Delsarte–Yudin bounds for 16 particles on the sphere S³ with the flat-topped repulsion exp(−(r/1.5)⁸)

N = 16 classical particles lie on the unit sphere in ℝ⁴, and r is the chord between two. The energy E sums exp(−(r/1.5)⁸) over all 120 pairs, and E₀ is its minimum. Particles may coincide.

Bounds are rounded outwards (lower ones down, upper ones up). Gaps and the slack on the trial come from the printed bounds.

Write exp(−(r/1.5)⁸) as f(t), with t = x·y = 1 − r²/2. The zonal polynomials of S³ are P₁ = t, P₂ = (4t² − 1)/3, P₃ = 2t³ − t, P₄ = (16t⁴ − 12t² + 1)/5, P₅ = (16t⁵ − 16t³ + 3t)/3, … By the addition theorem, each structure factor S_k = 1 + (1/8) Σ_pairs P_k(t) is a sum of squares. For h = Σ c_k P_k,
E = 128 c₀ − 8 h(1) + Σ_pairs (f − h) + 8 Σ_(k≥1) c_k S_k,
so E₀ ≥ 128 c₀ − 8 h(1) if h ≤ f and c₁, c₂, … ≥ 0. Numerically f = 0.512 + 0.750 P₁ − 0.0302 P₂ − 0.367 P₃ + 0.0347 P₄ + 0.157 P₅ − 0.0275 P₆ + … The negative P₂ term rules out h = f.

Linear programs find h, and interval arithmetic proves h ≤ f. The dual optimum (uncertified) gives a particle w partners at each contact point t, and its first negative S_k shows the least degree worth trying next.
degree | t (w) with w ≥ 0.01 | f(t) | lower bound | next S_k ≤ −0.002 (k ≤ 20) | seconds
1 | −0.391 (11.5), 1 (3.5) | 0.097, 1 | 36.868 | – | 0.02

The best of 300 descents puts the particles on 4 sites, to within r = 0.02: 4 sites holding 4. Pairs of sites lie at t = −1/3 (×6). Its S_k start 0, 1.8, 7.1, 3.7, 2.1, 5.3. Its verified energy gives 36.868 ≤ E₀ ≤ 37.347. Random positions average 61.47, so the correlation energy (the amount that the upper bound saves) is 24.12. Relative to the correlation energy, the gap is 2.0% at degree 1.

A short certificate is exactly
h = 0.3503 + 0.649 P₁,
with h ≤ f proved on 9 subintervals. It has h(1) = 0.9993 against f(1) = 1, so E₀ ≥ 36.844. Its slack on the trial is 0.503. From unrounded values, the S_k supply under 0.1% of that. The table shares out the rest, assigning the trial's pairs to the nearest local minimum of f − h.
t | P₁ | f | h | pairs | share of slack
−0.391 | −0.391 | 0.0966 | 0.0965 | 96 | 96.7%
1 | 1 | 1.0000 | 0.9993 | 24 | 3.3%

The same h gives E₀ ≥ 0.17515N² − 0.49965N for every N.
N | lower | trial's sites × occupancy | upper
14 | 27.334 | 2×4 + 2×3 | 27.990
15 | 31.914 | 3×4 + 1×3 | 32.543
16 | 36.844 | 4×4 | 37.347
17 | 42.124 | 1×5 + 3×4 | 42.908
18 | 47.754 | 2×5 + 2×4 | 48.663

Must particles come close? If all pairs have r ≥ r₀, h ≤ f is only needed there, and degree 20 gives E ≥ 36.959 for r₀ = 0.1, E ≥ 37.236 for r₀ = 0.2 and E ≥ 38.50 for r₀ = 0.3. The last exceeds the upper bound, so every ground state has a pair with r < 0.3.